Closed-form bounds for fulminene in the Hubbard model

The molecule is C₂₆H₁₆, with the SMILES c1ccc2c(c1)ccc1c2ccc2c3ccc4ccccc4c3ccc12. Its 26 carbons, numbered in that order, have one π orbital each, and the 31 bonds are 1–2–3–4–5–6, 7–8–…–26, 1–6, 4–10, 5–7, 9–26, 13–26, 14–23 and 17–22. The Hamiltonian is H = −t Σ hᵢⱼ + U Σ nᵢ↑nᵢ↓, where hᵢⱼ = Σσ (c†ᵢσ cⱼσ + h.c.) hops along a bond. Here t = 1 and U = 2, so energies are in units of t.

We bracket E₀, the lowest energy of this finite lattice model with 26 π electrons, from the bond graph and its spectrum. Working figures are rounded, while bounds come from interval arithmetic.

Bounds are rounded outwards (lower ones down, upper ones up), and working figures to the nearest. Gaps and percentages come from the printed bounds.

The graph is bipartite, with the 13 atoms 1, 3, 5, 8, 10, 12, 14, 16, 18, 20, 22, 24 and 26 on one sublattice and 13 on the other, so by Lieb's theorem the ground state has spin 0. Its adjacency matrix A has no zero eigenvalues, and the eigenvalues are ±x, where y = x² solves y¹³ − 31y¹² + 419y¹¹ − … − 441 = 0. So x = 2.5566, 2.3779, 2.0993, 1.7538, 1.5745, 1.4780, 1.3524, 1.2714, 1 (twice), 0.7153, 0.6954 and 0.4714. Dropping the repulsion gives E₀ ≥ −2Σx ≥ −36.692.

At half filling the repulsion equals Σ(nᵢ − 1)². Shared equally among each atom's bonds, it leaves 31 dimers, whose lowest states are singlets at w/2 − √(w²/4 + 4), with w the mean of 2/degree over the two ends.

degrees | bonds | w | energy ≥
2 and 2 | 10 | 1 | −1.5616
2 and 3 | 12 | 5/6 | −1.6263
3 and 3 | 9 | 2/3 | −1.6943

These add up to −50.3803, worse than dropping the repulsion. Give each atom all of its repulsion and half of each hop. Its d neighbours act as one orbital with hopping √d/2, so that star's lowest energy is 0.5 − √(0.25 + d). With 16 of degree 2 and 10 of degree 3, E₀ ≥ −16×1.0000 − 10×1.3028 = −29.0280.

Langer and Mattis's bound splits H − 13 by spin, into two copies of Tσ + 0.5Σsᵢ(nᵢσ − ½), where Tσ is one spin's hopping and sᵢ = 2nᵢ,−σ − 1 = ±1 is conserved. With s the diagonal matrix of those signs, each is at least −½tr√(A² + 0.25 − 0.5(As + sA)). Changing sign on one sublattice reverses only the last term, so by concavity it can be dropped:
E₀ ≥ 13 − tr√(A² + 0.25) ≈ 13 − 2(2.6050 + 2.4299 + 2.1580 + 1.8237 + 1.6520 + 1.5603 + 1.4419 + 1.3662 + 2×1.1180 + 0.8727 + 0.8565 + 0.6872) = −26.3788, and the certified bound is E₀ ≥ −26.379.

From above, the free determinant has double occupancy 1/4 on each atom, so E₀ ≤ 13 − 2Σx ≤ −23.691.

The free determinant Φ can also be mixed with Σ(nᵢ↑ − ½)(nᵢ↓ − ½)Φ. Φ's bond orders pᵢⱼ = (sign A)ᵢⱼ are 0.618 (1–2), 0.711 (1–6), 0.706 (2–3), 0.585 (3–4), 0.537 (4–5), 0.472 (4–10), 0.570 (5–6), 0.518 (5–7), 0.757 (7–8), 0.534 (8–9), 0.566 (9–10), 0.487 (9–26), 0.550 (10–11), 0.737 (11–12), 0.548 (12–13) and 0.555 (13–26) up to symmetry. Before rounding, they have Σp⁴ = 4.438 over all pairs and Σp³ = 6.861 over bonds. By Wick's theorem the new state has norm² v = (26 + 2×4.438)/16 = 2.180, and lies (36.692 + 2×6.861)/(4v) = 5.781 above Φ. This two-state mixture has about −23.692 + 2.8905 − √(2.8905² + 4v), and gives E₀ ≤ −24.933.

With the two-state mixture, −26.379 ≤ E₀ ≤ −24.933, a gap of 5.8% of that state's binding energy from separate atoms. Redoing the closed-form constructions at other U gives:

U | E₀ ≥ | ≤ free determinant | ≤ two-state mixture | gap to the best of these
0.25 | −35.113 | −35.066 | −35.090 | 0.066%
0.5 | −33.623 | −33.441 | −33.534 | 0.27%
1 | −30.904 | −30.191 | −30.547 | 1.2%
3 | −22.827 | −17.191 | −19.590 | 17%
4 | −20.000 | −10.691 | −14.376 | 39%